Young-diagram inequalities for the SU(4) ladder with staggered dimerization

For each n ∈ ℤ, the sites aₙ and bₙ have four states (colours), P swaps two sites, and

H = Σₙ [4 P(bₙ, aₙ₊₁) − P(aₙ, bₙ₊₁) + 2 P(aₙ, bₙ)].

Bound the ground-state energy per cell, e, in exact rationals.

Bounds and percentage ranges are rounded outwards (lower ends down, upper ends up), but values after ≈ are rounded to the nearest. The gap and percentages come from the printed bounds.

Averaged over n, let x = ⟨P(bₙ, aₙ₊₁)⟩, y = ⟨P(aₙ, bₙ₊₁)⟩ and z = ⟨P(aₙ, bₙ)⟩, so that e = 4x − y + 2z. A block here is two groups of sites, with one coupling inside each and one between them. The sum P(A) of all swaps in a group equals Σ(column − row) over the boxes of its Young diagram, which has at most four rows and is written by row lengths. The swaps across are P(A; B) = P(A ∪ B) − P(A) − P(B), and α⊗β → γ gives the diagrams of A, B and A ∪ B. A block's lowest level, averaged over its images under the lattice's symmetries, is a linear inequality on the means, and a linear program combines these.

Single bonds give x ≥ −1, y ≤ 1 and z ≥ −1, so e ≥ −4 − 1 − 2 = −7. Such blocks of three, four, five or six gain nothing in x, y and z alone.

Bring in the uncoupled p = ⟨P(aₙ, aₙ₊₁) + P(bₙ, bₙ₊₁)⟩/2, which must cancel in the end:
- 2P(a₁, a₂; b₁) − P(a₁, a₂) is least for [11]⊗[1] → [111], at 2(−3 + 1) − (−1) = −3, tied with [2]⊗[1] → [21], so 2x + 2z − p ≥ −3.
- 2P(a₁, b₂; b₁) − P(a₁, b₂) is least for [11]⊗[1] → [111], at 2(−3 + 1) − (−1) = −3, tied with [2]⊗[1] → [21], so −y + 2z + 2p ≥ −3.
Then e = (8/3)x + (2/3)(2x + 2z − p) − (2/3)y + (1/3)(−y + 2z + 2p) ≥ −8/3 − 2 − 2/3 − 1 = −19/3 ≈ −6.3333. An optimal point is x = −1, y = 1, z = −2/3, p = −1/3.

All two-group blocks of up to six among seven consecutive sites (ordered a₁, b₁, a₂, …), with 9 unknowns, stay at −19/3. The uncoupled p was picked with hindsight, by trying subsets of the means in this program's certificate.

From above, take products of antisymmetrized blocks. A swap is −1 inside one, and between blocks its mean is the chance of equal colours. Periods of 1, 2, 3 and 4 cells were searched.
- Single sites, repeated every three cells: give colour 1 to a₁, b₂, colour 2 to b₁, a₃ and colour 3 to a₂, b₃. Then x = 0, y = 1 and z = 0, so e ≤ −1.
- Pairs, repeated every two cells: antisymmetrize b₁a₂ in colours {1, 2} and b₂a₃ in colours {3, 4}. Then x = −1, y = 1/2 and z = 0, so e ≤ −9/2 = −4.5.
- Up to four sites, repeated every two cells: antisymmetrize b₁a₂b₂a₃ in a singlet. Then x = −1, y = 1/4 and z = (1/4 − 1)/2 = −3/8, so e ≤ −5.

Numerically, weighted clusters of 8 sites certify e ≥ −5.749 (4 s), and a matrix-product state of bond dimension 32 certifies e ≤ −5.510 (5 s). The gap between the rational bounds −19/3 and −5 is 1.33, about 20% of the best upper bound's depth below the infinite-temperature energy of 1.25. By the numerical bounds, the rational lower bound's own error is 43 to 62% of that gap.

The matrix-product state has x = −0.9449, y = 0.4852, z = −0.6229 and p = −0.3610 (uncertified). Its excess over −19/3, which includes its own error, is the sum of each inequality's slack times its multiplier:

inequality | slack | multiplier | product
x ≥ −1 | 0.0551 | 8/3 | 0.1469
2x + 2z − p ≥ −3 | 0.2254 | 2/3 | 0.1503
y ≤ 1 | 0.5148 | 2/3 | 0.3432
−y + 2z + 2p ≥ −3 | 0.5470 | 1/3 | 0.1823

These products, from the rounded means, add up to 0.8227.